Is the CCSD density matrix that of any state? Trans-difluorodiazene (FNNF) with N1–F1 at 1.6 Å, (8e, 8o)

The model geometry is planar C2h, with these bond lengths in Å: N1–F1, N2–F2 1.35; N1–N2 1.22. Angle: F1–N1–N2 107°. Dihedral: F1–N1–N2–F2 180°. From there N1–F1 is set to 1.6 Å, the pieces moving rigidly. H is the Coulomb Hamiltonian of 8 electrons in the 8 natural orbitals of a ¹A′ CASSCF/def2-SVP solution, with 12 inner orbitals (10 a′, 2 a″) kept full. This finite model is defined by its integrals in double precision, and its lower bounds say nothing about the continuum.

Orbitals (Cs labels; main atomic weights):
1 (a′): σ(N1–N2); N1 2p 46%, N2 2p 46%
2 (a′): σ(N2–F2); F2 2p 57%, N2 2p 35%
3 (a″): π(N1–N2); N1 2p 50%, N2 2p 48%
4 (a′): σ(N1–F1); F1 2p 59%, N1 2p 35%
5 (a′): σ*(N1–F1); N1 2p 46%, F1 2p 36%
6 (a″): π*(N1–N2); N2 2p 48%, N1 2p 47%
7 (a′): σ*(N2–F2); N2 2p 46%, F2 2p 27%
8 (a′): σ*(N1–N2); N2 2p 35%, N1 2p 33%

The determinant Φ with occupations |22220000⟩ lies at −307.2798 hartree. E is H's lowest singlet eigenvalue, in millihartree (mEh) from there, and −E will be called the correlation energy. Which positivity conditions do the CCSD moments break, and does that take the CCSD energy below E?

Energy bounds are rounded outwards (lower ones down, upper ones up), and the Hartree–Fock, MP2, CCSD and CCSD(T) energies towards E. The bounds' gaps, and the percentages that follow, come from the printed numbers.

⟨H⟩ is linear in the one- and two-electron density matrices (the moments), so its minimum under conditions that every state obeys is a lower bound, here certified in interval arithmetic. The minimizing moments are called the optimum. With annihilators a, occupations n = a†a and their total N, ⟨B†B⟩ ≥ 0 for any linear combination B of monomials aa (D), a†a† (Q) or a†a (G). For aaa (T1) or a†aa (T2), the three-electron terms cancel in ⟨B†B + BB†⟩ ≥ 0. The moments are spin-invariant, and obey the sum rules ⟨X(N − 8)⟩ = ⟨XS_z⟩ = 0 for X = 1 or a†a.

Full CI (924 ¹A′ functions) gives a state Ψ with the leading weights |22220000⟩ 0.870, |22202000⟩ 0.052, |22020200⟩ 0.030, |20220020⟩ 0.011, |12120101⟩ 0.0098, |02220002⟩ 0.0036. Ψ proves E ≤ −193.232 and is numerically exact, so a lower bound's gap to that is its own slack. MP2, CCSD (iterated from the CISD amplitudes) and CCSD(T) are floating-point values for the same H, on the restricted Hartree–Fock solution that Φ relaxes to. Its HOMO–LUMO gap is 0.76 hartree. In mEh from Φ, it lies at −1.128, MP2 at −147.144, CCSD at −191.433 and CCSD(T) at −192.678.

The CCSD moments are symmetrized matrix elements between its left (Λ) and right states. They obey the sum rules and give its energy, but since the two states differ, squares need not be positive. Like the optima, they are uncertified. In this selection, n with no arrow counts both spins, and S is an orbital's spin.
rounded mean of | Ψ | CCSD | DQG+T1+T2 | DQG
n₁ | 1.976 | 1.977 | 1.976 | 1.972
n₂ | 1.958 | 1.958 | 1.957 | 1.954
n₃ | 1.915 | 1.916 | 1.914 | 1.901
n₄ | 1.878 | 1.881 | 1.877 | 1.869
n₅ | 0.124 | 0.121 | 0.125 | 0.132
n₆ | 0.084 | 0.083 | 0.085 | 0.100
n₇ | 0.040 | 0.040 | 0.041 | 0.045
n₈ | 0.024 | 0.023 | 0.024 | 0.028
a†₅↑a†₅↓a₄↓a₄↑ | −0.228 | −0.226 | −0.228 | −0.238
a†₆↑a†₆↓a₃↓a₃↑ | −0.178 | −0.179 | −0.179 | −0.185
a†₇↑a†₇↓a₂↓a₂↑ | −0.110 | −0.111 | −0.110 | −0.115
S₃·S₆ | −0.009 | −0.008 | −0.008 | −0.010
S₁·S₈ | −0.008 | −0.008 | −0.008 | −0.009

An eigenvalue is the least value of a condition's mean square over B with coefficients of norm 1. For the CCSD moments:
condition | eigenvalue | its operator B
D | −0.00023 | 0.75 a₆↓a₆↑ − 0.36 a₇↓a₇↑ − 0.33 a₅↓a₅↑ − 0.28 a₇↓a₅↑ + 0.28 a₇↑a₅↓ + …
Q | −0.00022 | 0.79 a†₃↑a†₃↓ − 0.40 a†₄↑a†₄↓ − 0.27 a†₂↑a†₂↓ − 0.22 a†₂↑a†₄↓ + 0.22 a†₂↓a†₄↑ + …
G | −0.00038 | 0.52 a†₃↑a₆↑ − 0.52 a†₃↓a₆↓ − 0.41 a†₄↑a₅↑ + 0.41 a†₄↓a₅↓ − 0.17 a†₄↑a₇↑ + …
T1 | above −10⁻⁵ | –
T2 | −0.00053 | 0.46 n₅↑a₄↑ + 0.45 n₅↓a₄↑ − 0.38 n₄↓a₄↑ − 0.30 a†₄↓a₅↓a₅↑ + 0.18 n₇↑a₄↑ + …

CCSD violates D, for example on orbitals 3 [π(N1–N2)] and 6 [π*(N1–N2)]. Take B₁ = a₃↓a₃↑ and B₂ = a₆↓a₆↑.
rounded mean of | Ψ | CCSD
B₁†B₁ = n₃↑n₃↓ | 0.94942 | 0.94997
B₂†B₂ = n₆↑n₆↓ | 0.03394 | 0.03354
B₁†B₂ = a†₃↑a†₃↓a₆↓a₆↑ | −0.17849 | −0.17866
In the last column the cross term's size exceeds the Cauchy–Schwarz limit √(0.94997×0.03354) = 0.17850. For B = 3B₁ + 16B₂, ⟨B†B⟩ = 9×0.94997 + 256×0.03354 − 96×0.17866 = −0.01539, against 0.09838 in Ψ.

CCSD violates Q, for example on orbitals 1 [σ(N1–N2)], 3 [π(N1–N2)] and 6 [π*(N1–N2)]. Take B₁ = a†₆↑a†₆↓, B₂ = a†₃↑a†₃↓ and B₃ = a†₁↑a†₁↓.
rounded mean of | Ψ | CCSD
B₁†B₁ = (1−n₆↑)(1−n₆↓) = 1 − n₆↑ − n₆↓ + n₆↑n₆↓ | 0.94959 | 0.95013
B₂†B₂ = (1−n₃↑)(1−n₃↓) = 1 − n₃↑ − n₃↓ + n₃↑n₃↓ | 0.03410 | 0.03370
B₃†B₃ = (1−n₁↑)(1−n₁↓) = 1 − n₁↑ − n₁↓ + n₁↑n₁↓ | 0.00498 | 0.00467
B₁†B₂ = a₆↓a₆↑a†₃↑a†₃↓ = a†₃↑a†₃↓a₆↓a₆↑ | −0.17849 | −0.17866
B₁†B₃ = a₆↓a₆↑a†₁↑a†₁↓ = a†₁↑a†₁↓a₆↓a₆↑ | −0.01057 | −0.01041
B₂†B₃ = a₃↓a₃↑a†₁↑a†₁↓ = a†₁↑a†₁↓a₃↓a₃↑ | 0.00293 | 0.00298
For B = 2B₁ + 11B₂ − 2B₃, the last column gives ⟨B†B⟩ = 4×0.95013 + 121×0.03370 + 4×0.00467 − 44×0.17866 + 8×0.01041 − 44×0.00298 = −0.01198, against 0.04646 in Ψ.

CCSD violates G, for example on orbitals 3 [π(N1–N2)], 4 [σ(N1–F1)], 5 [σ*(N1–F1)], 6 [π*(N1–N2)] and 7 [σ*(N2–F2)]. Take B₁ = a†₇↑a₃↓, B₂ = a†₅↑a₃↓ and B₃ = a†₄↑a₆↓.
rounded mean of | Ψ | CCSD
B₁†B₁ = n₃↓(1−n₇↑) = n₃↓ − n₃↓n₇↑ | 0.93932 | 0.93927
B₂†B₂ = n₃↓(1−n₅↑) = n₃↓ − n₃↓n₅↑ | 0.89872 | 0.89807
B₃†B₃ = (1−n₄↑)n₆↓ = n₆↓ − n₄↑n₆↓ | 0.00325 | 0.00067
B₁†B₂ = −n₃↓a†₅↑a₇↑ | 0.00063 | 0.00041
B₁†B₃ = a†₃↓a₇↑a†₄↑a₆↓ = −a†₃↓a†₄↑a₇↑a₆↓ | 0.01255 | 0.01109
B₂†B₃ = a†₃↓a₅↑a†₄↑a₆↓ = a†₃↓a†₄↑a₆↓a₅↑ | 0.02321 | 0.02286
For B = B₁ + 2B₂ − 70B₃, the last column gives ⟨B†B⟩ = 0.93927 + 4×0.89807 + 4900×0.00067 + 4×0.00041 − 140×0.01109 − 280×0.02286 = −0.13721, against 12.20592 in Ψ.

The lower bounds L are:
conditions | L | gap over −E | seconds
DQ | −1386.027 | 617% | 0.5
DQG | −210.101 | 8.7% | 0.6
DQG+T1 | −198.675 | 2.8% | 1.6
DQG+T1+T2 | −194.024 | 0.41% | 11
Each comes with an identity ⟨H⟩ − L = a sum of squares, which holds for any moments that obey the sum rules. Split by condition, the certificates found give, in mEh:
certificate | moments | D | Q | G | T1 | T2 | rounding | ⟨H⟩ − L
DQ | Ψ | 547.553 | 645.241 | – | – | – | 0.001 | 1192.795
DQ | CCSD | 549.499 | 645.094 | – | – | – | 0.001 | 1194.594
DQG | Ψ | 1.957 | 2.005 | 12.906 | – | – | 0.001 | 16.869
DQG | CCSD | 1.894 | 2.013 | 14.761 | – | – | 0.000 | 18.668
DQG+T1 | Ψ | 0.393 | 0.089 | 2.953 | 2.009 | – | −0.001 | 5.443
DQG+T1 | CCSD | 0.067 | 0.202 | 4.823 | 2.150 | – | 0.000 | 7.242
DQG+T1+T2 | Ψ | 0.006 | 0.017 | 0.326 | 0.019 | 0.422 | 0.002 | 0.792
DQG+T1+T2 | CCSD | 0.012 | 0.068 | 1.037 | 0.030 | 1.444 | 0.000 | 2.591

CCSD is at least 1.799 mEh above E (about 0.93% of −E), although no state has its moments. CCSD(T) is at least 0.554 mEh above E (about 0.29% of −E). MP2 is at least 46.088 mEh above E (about 24% of −E).